Is the ground state in a magnetic field rotationally symmetric?

A particle in the plane has H = −∇² − BL + B²r²/4 + v, with L its angular momentum, B = 3 and v = r + 4/r. Let E(m) be its lowest energy with L = m. Without a field the ground state has m = 0. Prove or refute that it still has.

Bounds are rounded outwards (lower ones down, upper ones up). Differences and percentages come from the rounded numbers as printed.

For ψ = rᵐe^(imθ)f(r) with m ≥ 0, f is a radial function in 2m + 2 dimensions with V = v + B²r²/4 − mB, and E(−m) = E(m) + 2mB.

For m = 5, V = 9r²/4 + r − 15 + 4/r. The state f = e^(−a²r²/2) has ⟨rⁿ⁺²⟩/⟨rⁿ⟩ = (n + 12)/(2a²) and ⟨r⟩ = 693√π/(512a), and kinetic energy 6a². So ⟨H⟩ = 6a² + 27/(2a²) + 693√π/(512a) − 15 + 63√π·a/64, which has a minimum near a = 1.22, and a = 5/4 gives E(5) ≤ 75/8 + 216/25 + 693√π/640 − 15 + 315√π/256 < 7.12.

For m = 0, V = 9r²/4 + r + 4/r. For real W(r), integrating ‖ψ′ + Wψ‖² by parts gives H = A†A + U, with A = d/dr + W and U = V + div W − W², where div W = W′ + W/r (it is enough to treat ψ that vanish near r = 0). As A†A ≥ 0, E(0) ≥ inf U, and a number lies under U if the difference can be written with no negative term. With W = ar, U = (9/4 − a²)r² + r + 2a + 4/r, and inf U is largest near a = 0.947. For W = r,
  div W = 2 and W² = r²
  U = 5r²/4 + r + 2 + 4/r
  r(U − 41/5) = 5r³/4 + r² − 31r/5 + 4 = (5/4)r(r − 6/5)² + 4(r − 1)² ≥ 0
so E(0) ≥ 41/5 = 8.2.

So the claim is false. Uncertified, the levels for m = 0 to 5 are 9.853, 8.157, 7.547, 7.277, 7.149 and 7.094. The proved E(0) − E(5) ≥ 8.2 − 7.12 = 1.08 is 39% of the numerical difference.